Ground state of 3 logarithmic charges on the half-line x > −2 beside 2 fixed charges

3 classical unit charges move on the half-line x > −2, with the pair energy −ln|x − x′|. Each also has the energy U(x) = x − (3/2) ln|x + 2| − 2 ln|x|, from a uniform field, a charge 3/2 fixed at −2 and a charge 2 fixed at 0. Find the lowest energy E₀, and how many charges lie on each side of 0.

Bounds, including the cost of any other n, are rounded outwards (lower ones down, upper ones up). Gaps come from the printed bounds.

With the order fixed, and the number n of charges left of 0, every term is convex, so the energy lies above its tangent plane and a stationary point is that sector's minimum. Following Stieltjes, let y = Π(x − x_i). The force on x_i from the other mobile charges is y″/(2y′), and must equal U′ = 1 − (3/2)/(x + 2) − 2/x. So (x² + 2x)y″ + (−2x² + 3x + 8)y′ vanishes at all 3 zeros of y, and is a multiple of y. The leading power fixes the factor as −6x + λ, with λ still free.

Moving −6xy to the left leaves a tridiagonal eigenvalue problem for λ:
1 ↦ 6x
x ↦ 4x² + 3x + 8
x² ↦ 2x³ + 8x² + 20x
x³ ↦ 15x³ + 36x²
The leading minors of λ minus this matrix, by the three-term recursion, are
λ
λ² − 3λ − 48
λ³ − 11λ² − 104λ + 384
λ⁴ − 26λ³ − 11λ² + 2160λ − 2304

The last has 4 real roots. Each gives a y with a different n, as isolating its zeros in interval arithmetic shows, so every sector is covered. Σx and E use the unrounded zeros.
λ | Σx | zeros | n | E, at least
−8.547 | 11.773 | 1.568, 3.574, 6.631 | 0 | −6.6113
1.088 | 6.956 | −1.456, 2.649, 5.763 | 1 | −8.237320
11.073 | 1.964 | −1.627, −1.014, 4.604 | 2 | −6.4894
22.387 | −3.693 | −1.721, −1.274, −0.698 | 3 | −1.2107
Each sector attains its E, so −8.237320 ≤ E₀ ≤ −8.237319, with n = 1. Any other n costs at least 1.6 more. For n = 1, y ≈ x³ − 6.956x² + 3.021x + 22.22.

Cluster bounds, for comparison. Averaging over all subsets of m charges, E is 6/(m(m − 1)) times the mean energy of a subset in the weaker field tU, with t = (m − 1)/2. The same equation gives a subset's minimum. The last column is the gap per pair, relative to the unit coupling.
m | t | best positions | minimum | factor | lower bound | gap
2 | 1/2 | −1.447, 4.561 | −3.08969 | 3 | −9.270 | 34%